BC₂¹⁶⁺ as an equilateral triangle, lowest π state: a two-sided bound from Temple's inequality, with the next level bounded by Sturmians

An electron moves around these fixed nuclei, with positions (x, y, z) in bohr:
  1: charge 5 at (0.537, 0, 0)
  2: charge 6 at (−0.156, 0.4, 0)
  3: charge 6 at (−0.156, −0.4, 0)
E is the lowest level that is odd in z. In atomic units, without the constant repulsion between the nuclei, H = −∇²/2 + V, where V is the sum over the nuclei of −(charge)/(distance from the nucleus). The lowest such state is χ = z times a positive function, as it has no nodes beyond those that its symmetry forces. Since ∇²χ = 0, ∇²(χf) = χΔf, where Δf = ∇²f + 2∇χ·∇f/χ.
A variational calculation with many Gaussians gives E ≈ −18.155 (computed). It guides the search, but the proof does not rely on it. The task is to bound E from both sides, without a basis set. Proved bounds are rounded outwards at each step, and the window comes from the printed bounds.

Let E₁ be the next level among states that are odd in z and even in y, as the lowest one is. On these states (H − E)(H − E₁) ≥ 0, as no level lies between. For a trial state with mean ⟨H⟩ < E₁ and variance σ² = ⟨H²⟩ − ⟨H⟩², that gives
  ⟨H⟩ − σ²/(E₁ − ⟨H⟩) ≤ E ≤ ⟨H⟩ (Temple's inequality).
E₁ may be replaced by a proved lower bound that is still above ⟨H⟩, but not by a variational estimate, which is too high. So first bound E₁ from below.

Let T = (k² − ∇²)/2. By the Birman–Schwinger principle, H has as many levels below −k²/2 as −kT⁻¹V has eigenvalues above k. For one nucleus of charge Z, that operator's eigenvalues are Z/n, and its eigenfunctions are the Sturmians of shell n, which are hydrogen-like orbitals that all have the exponent k. Keep the shells n ≤ N on each nucleus, and raise its other eigenvalues to Z/(N + 1). In the inner product ⟨f|T|g⟩, that gives
  −kT⁻¹V ≤ C + F,
where the number C is the sum of Z/(N + 1) over the nuclei, and F is the sum of Z(1/n − 1/(N + 1)) times the projection on each shell that is kept. F has finite rank, so its eigenvalues are those of a small matrix of the Sturmians' overlaps. These are polynomials times exponentials, such as (1 + kR) exp(−kR) for two 1s Sturmians a distance R apart. If C plus F's second largest eigenvalue on these states is at most k, then E₁ ≥ −k²/2. Each step tries one more shell on each group of nuclei, up to N = 3, and keeps the best if it gains enough. Here are the smallest such k, rounded up, as shells are added, where N is listed for the groups of nuclei {1} and {2, 3}:
  N | size of the matrix | C | k | F's two largest eigenvalues | −k²/2, rounded down
  2, 2 | 2 | 5.667 | 6.46 | 1.128, 0.792 | −20.9
  3, 2 | 4 | 5.250 | 6.32 | 1.355, 1.063 | −20.0
  2, 3 | 5 | 4.667 | 5.65 | 1.869, 0.981 | −16.0 (kept)
  3, 3 | 7 | 4.250 | 5.52 | 2.109, 1.260 | −15.3 (kept)
At k = 5.52, the condition was verified in interval arithmetic, which proves E₁ ≥ −15.3.

Terms that are alike share a coefficient, and are written as sums:
  Σ is over all the nuclei
  Σ_A is over nucleus 1
  Σ_B is over nuclei 2 and 3
  Σ_K is over the pairs (1, 2) and (1, 3), 0.80 apart
  Σ_L is over the pair (2, 3), 0.80 apart
  Σ_T is over the triple (1, 2, 3)
Inside a sum, a, b and d are the electron's distances from the first, second and third nucleus. So |∇a| = 1 and Δa = 4/a, and c = ∇a·∇b is the cosine of the angle between the directions to the two nuclei. Also r² = x² + y² + z².

Now take ψ = χP, with P a combination of Slater-like functions, so that Hψ = χ(VP − ΔP/2). The variance is the mean square of Hψ/ψ − ⟨H⟩, the deviation of the local energy. The tables of regions show where that is large, but do not steer the search. Each round scans a fixed list of functions, with exponents and constants sized from the variational calculation, skipping any that are nearly combinations of those in use. Of the candidates that do not raise ⟨H⟩ too far, it keeps the one that gives the least σ². The others shown are sampled afterwards, favouring a low σ² or ⟨H⟩ but leaving out near-ties with the one kept. These rounds are only computed, and the last state is then treated rigorously.

Using the computed E, draw an exponent at random near 0.9√(−2E), and round it. Start with equal orbitals on all the nuclei, P = Σ(exp(−5.3a)).
Then ⟨H⟩ ≈ −16.72 and σ² ≈ 40. Temple's correction is about 40/1.4 ≈ 29.

Round 1. The variance comes from these regions:
  region | probability | share of σ² | mean deviation there
  within 0.3 of nucleus 1 | 6% | 33% | 11
  within 0.3 of nucleus 2 or 3 | 11% | 38% | 8
  in between | 81% | 29% | −1.9
  over 1 from every nucleus | 2% | under 0.5% | −1.4
Some of the candidates have these Laplacians:
  f = Σ_K(exp(−2.65a − 2.65b)), Δf = Σ_K((−10.6/a − 10.6/b + 14.045(1 + c)) exp(−2.65a − 2.65b)).
  f = Σ_K((a − b)² exp(−2.65a − 2.65b)), Δf = Σ_K((8(a − b)/a − 10.6(a − b)²/a − 8(a − b)/b − 10.6(a − b)²/b + 4(1 − c) + 14.045(1 + c)(a − b)²) exp(−2.65a − 2.65b)).
  f = exp(−5.3√(0.3 + r²)), Δf = (28.09r²/(0.3 + r²) + 5.3r²/((0.3 + r²)√(0.3 + r²)) − 26.5/√(0.3 + r²)) exp(−5.3√(0.3 + r²)).
With the coefficients that minimize σ² for each of the 88 candidates, the results include:
  function | its coefficient | ⟨H⟩ | σ²
  Σ_K(exp(−2.65a − 2.65b)) | 20 | −17.695 | 3.70
  Σ_T(exp(−1.8a − 1.8b − 1.8d)) | 23 | −18.090 | 0.831
  Σ_K((a − b)² exp(−2.65a − 2.65b)) | −5.4 | −17.799 | 11.6
  exp(−5.3√(0.3 + r²)) | 17 | −18.096 | 1.52
  Σ_T((a + b + d) exp(−1.8a − 1.8b − 1.8d)) | 8.7 | −17.866 | 2.86
Keep Σ_T(exp(−1.8a − 1.8b − 1.8d)). Rounded, P = Σ(exp(−5.3a)) + 23 Σ_T(exp(−1.8a − 1.8b − 1.8d)).
Then ⟨H⟩ ≈ −18.09 and σ² ≈ 0.83. Temple's correction is about 0.83/2.8 ≈ 0.30.

Round 2. The variance comes from these regions:
  region | probability | share of σ² | mean deviation there
  within 0.3 of nucleus 1 | 3% | 32% | 2.4
  within 0.3 of nucleus 2 or 3 | 6% | 7% | −0.7
  in between | 89% | 61% | within ±0.05
  over 1 from every nucleus | 2% | under 0.5% | 0.25
Some of the candidates have these Laplacians:
  f = Σ_K(exp(−5.3a − 2.65b)), Δf = Σ_K((−21.2/a − 10.6/b + 7.0225(5 + 4c)) exp(−5.3a − 2.65b)).
  f = Σ_L((a + b) exp(−2.65a − 2.65b)), Δf = Σ_L((4/a − 10.6(a + b)/a + 4/b − 10.6(a + b)/b − 10.6(1 + c) + 14.045(1 + c)(a + b)) exp(−2.65a − 2.65b)).
  f = Σ_L(exp(−4.24a − 1.06b) + exp(−1.06a − 4.24b)), Δf = Σ_L((−16.96/a − 4.24/b + 1.1236(17 + 8c)) exp(−4.24a − 1.06b) + (−4.24/a − 16.96/b + 1.1236(17 + 8c)) exp(−1.06a − 4.24b)).
  f = Σ_L(ab exp(−2.65a − 2.65b)), Δf = Σ_L((4a/b + 4b/a − 5.3a(3 + c) − 5.3b(3 + c) + 2c + 14.045ab(1 + c)) exp(−2.65a − 2.65b)).
  f = Σ_K((a + b) exp(−2.65a − 2.65b)), Δf = Σ_K((4/a − 10.6(a + b)/a + 4/b − 10.6(a + b)/b − 10.6(1 + c) + 14.045(1 + c)(a + b)) exp(−2.65a − 2.65b)).
With the coefficients that minimize σ² for each of the 87 candidates, the results include:
  function | its coefficient | ⟨H⟩ | σ²
  Σ_K(exp(−5.3a − 2.65b)) | −2.4 | −18.128 | 0.406
  Σ_L((a + b) exp(−2.65a − 2.65b)) | 3.0 | −18.126 | 0.498
  Σ_L(exp(−4.24a − 1.06b) + exp(−1.06a − 4.24b)) | 4.0 | −18.142 | 0.311
  Σ_L(ab exp(−2.65a − 2.65b)) | 2.1 | −18.100 | 0.761
  Σ_K((a + b) exp(−2.65a − 2.65b)) | 1.1 | −18.079 | 0.699
Keep Σ_L(exp(−4.24a − 1.06b) + exp(−1.06a − 4.24b)). Rounded, P = Σ(exp(−5.3a)) + 36 Σ_T(exp(−1.8a − 1.8b − 1.8d)) + 4 Σ_L(exp(−4.24a − 1.06b) + exp(−1.06a − 4.24b)).
Then ⟨H⟩ ≈ −18.14 and σ² ≈ 0.31. Temple's correction is about 0.31/2.8 ≈ 0.11.

Round 3. The variance comes from these regions:
  region | probability | share of σ² | mean deviation there
  within 0.3 of nucleus 1 | 2% | 3% | 0.2
  within 0.3 of nucleus 2 or 3 | 7% | 22% | 0.5
  in between | 89% | 74% | within ±0.05
  over 1 from every nucleus | 2% | 1% | 0.32
Some of the candidates have these Laplacians:
  f = Σ_B(a² exp(−5.3a)), Δf = Σ_B((10 − 42.4a + 28.09a²) exp(−5.3a)).
  f = exp(−10√(0.3 + r²)), Δf = (100r²/(0.3 + r²) + 10r²/((0.3 + r²)√(0.3 + r²)) − 50/√(0.3 + r²)) exp(−10√(0.3 + r²)).
  f = Σ_L(ab exp(−5a − 5b)), Δf = Σ_L((4a/b + 4b/a − 10a(3 + c) − 10b(3 + c) + 2c + 50ab(1 + c)) exp(−5a − 5b)).
  f = Σ_A(exp(−5.3a)/(2 + a)), Δf = Σ_A((−21.2/(a(2 + a)) + 28.09/(2 + a) − 4/(a(2 + a)²) + 10.6/(2 + a)² + 2/(2 + a)³) exp(−5.3a)).
  f = Σ_K(ab exp(−2.65a − 2.65b)), Δf = Σ_K((4a/b + 4b/a − 5.3a(3 + c) − 5.3b(3 + c) + 2c + 14.045ab(1 + c)) exp(−2.65a − 2.65b)).
With the coefficients that minimize σ² for each of the 86 candidates, the results include:
  function | its coefficient | ⟨H⟩ | σ²
  Σ_K((a + b) exp(−2.65a − 2.65b)) | 2.2 | −18.1460 | 0.170
  Σ_B(a² exp(−5.3a)) | 1.2 | −18.1434 | 0.268
  exp(−10√(0.3 + r²)) | −160 | −18.1502 | 0.129
  Σ_L(ab exp(−5a − 5b)) | no gain (meaning under about 1%)
  Σ_A(exp(−5.3a)/(2 + a)) | no gain
  Σ_K(ab exp(−2.65a − 2.65b)) | 1.8 | −18.1444 | 0.251
Keep exp(−10√(0.3 + r²)). Rounded, P = Σ(exp(−5.3a)) + 50 Σ_T(exp(−1.8a − 1.8b − 1.8d)) + 5 Σ_L(exp(−4.24a − 1.06b) + exp(−1.06a − 4.24b)) − 160 exp(−10√(0.3 + r²)).
Then ⟨H⟩ ≈ −18.150 and σ² ≈ 0.13. Temple's correction is about 0.13/2.9 ≈ 0.045.

Round 4. The variance comes from these regions:
  region | probability | share of σ² | mean deviation there
  within 0.3 of nucleus 1 | 2% | 8% | 0.1
  within 0.3 of nucleus 2 or 3 | 7% | 32% | 0.3
  in between | 89% | 56% | −0.03
  over 1 from every nucleus | 2% | 4% | 0.44
Some of the candidates have these Laplacians:
  f = Σ_A(exp(−5.3a)/(0.5 + a)), Δf = Σ_A((−21.2/(a(0.5 + a)) + 28.09/(0.5 + a) − 4/(a(0.5 + a)²) + 10.6/(0.5 + a)² + 2/(0.5 + a)³) exp(−5.3a)).
  f = Σ_B(a² exp(−10a)), Δf = Σ_B((10 − 80a + 100a²) exp(−10a)).
With the coefficients that minimize σ² for each of the 85 candidates, the results include:
  function | its coefficient | ⟨H⟩ | σ²
  Σ_A(exp(−5.3a)/(0.5 + a)) | no gain
  Σ_L(exp(−5.3b)/(0.5 + a) + exp(−5.3a)/(0.5 + b)) | −1.5 | −18.1496 | 0.0832
  Σ_A(exp(−5.3a)/(2 + a)) | 1.2 | −18.1500 | 0.123
  Σ_B(a² exp(−10a)) | 16 | −18.1521 | 0.0764
Keep Σ_B(a² exp(−10a)). Rounded, P = Σ(exp(−5.3a)) + 46 Σ_T(exp(−1.8a − 1.8b − 1.8d)) + 4.5 Σ_L(exp(−4.24a − 1.06b) + exp(−1.06a − 4.24b)) − 140 exp(−10√(0.3 + r²)) + 16 Σ_B(a² exp(−10a)).
Then ⟨H⟩ ≈ −18.152 and σ² ≈ 0.076. Temple's correction is about 0.076/2.9 ≈ 0.026.

Round 5. The variance comes from these regions:
  region | probability | share of σ² | mean deviation there
  within 0.3 of nucleus 1 | 2% | 12% | 0.2
  within 0.3 of nucleus 2 or 3 | 7% | 20% | 0.28
  in between | 89% | 63% | −0.04
  over 1 from every nucleus | 2% | 5% | 0.36
Some of the candidates have these Laplacians:
  f = Σ_K(exp(−7.5a − 7.5b)), Δf = Σ_K((−30/a − 30/b + 112.5(1 + c)) exp(−7.5a − 7.5b)).
  f = Σ_K((b² − a²) exp(−15b)), Δf = Σ_K((60a²/b − 120b − 225a² + 60ac + 225b²) exp(−15b)).
  f = x exp(−10√(0.3 + r²)), Δf = (100r²x/(0.3 + r²) + 10r²x/((0.3 + r²)√(0.3 + r²)) − 70x/√(0.3 + r²)) exp(−10√(0.3 + r²)).
  f = Σ_K(b² exp(−5.3a)), Δf = Σ_K((10 − 21.2b²/a + 28.09b² − 21.2bc) exp(−5.3a)).
  f = Σ_K(exp(−5.3b)/(2 + a)), Δf = Σ_K((−21.2/(b(2 + a)) + 28.09/(2 + a) − 4/(a(2 + a)²) + 10.6c/(2 + a)² + 2/(2 + a)³) exp(−5.3b)).
  f = Σ_K(exp(−5a − 5b)), Δf = Σ_K((−20/a − 20/b + 50 + 50c) exp(−5a − 5b)).
With the coefficients that minimize σ² for each of the 84 candidates, the results include:
  function | its coefficient | ⟨H⟩ | σ²
  Σ_K(exp(−7.5a − 7.5b)) | −29 | −18.1528 | 0.0543
  Σ_K((b² − a²) exp(−15b)) | no gain
  x exp(−10√(0.3 + r²)) | −120 | −18.1526 | 0.0630
  Σ_K(b² exp(−5.3a)) | 0.22 | −18.1524 | 0.0677
  Σ_K(exp(−5.3b)/(2 + a)) | −0.68 | −18.1521 | 0.0740
  Σ_K(exp(−5a − 5b)) | −5.3 | −18.1528 | 0.0520
Keep Σ_K(exp(−5a − 5b)). Rounded, P = Σ(exp(−5.3a)) + 40 Σ_T(exp(−1.8a − 1.8b − 1.8d)) + 3.5 Σ_L(exp(−4.24a − 1.06b) + exp(−1.06a − 4.24b)) − 110 exp(−10√(0.3 + r²)) + 12 Σ_B(a² exp(−10a)) − 5 Σ_K(exp(−5a − 5b)).
Then ⟨H⟩ ≈ −18.153 and σ² ≈ 0.053. Temple's correction is about 0.053/2.9 ≈ 0.018.
One more round still finds a gain, but only five rounds were planned, so stop here.

For the last state kept, integration with interval arithmetic on boxes, with separate bounds at the nuclei and far away, gives −18.1543 ≤ ⟨H⟩ ≤ −18.1510 and σ² ≤ 0.0533. Temple's correction is at most 0.0533/2.85 ≤ 0.0188, which proves −18.1731 ≤ E ≤ −18.1510, a window of 0.022.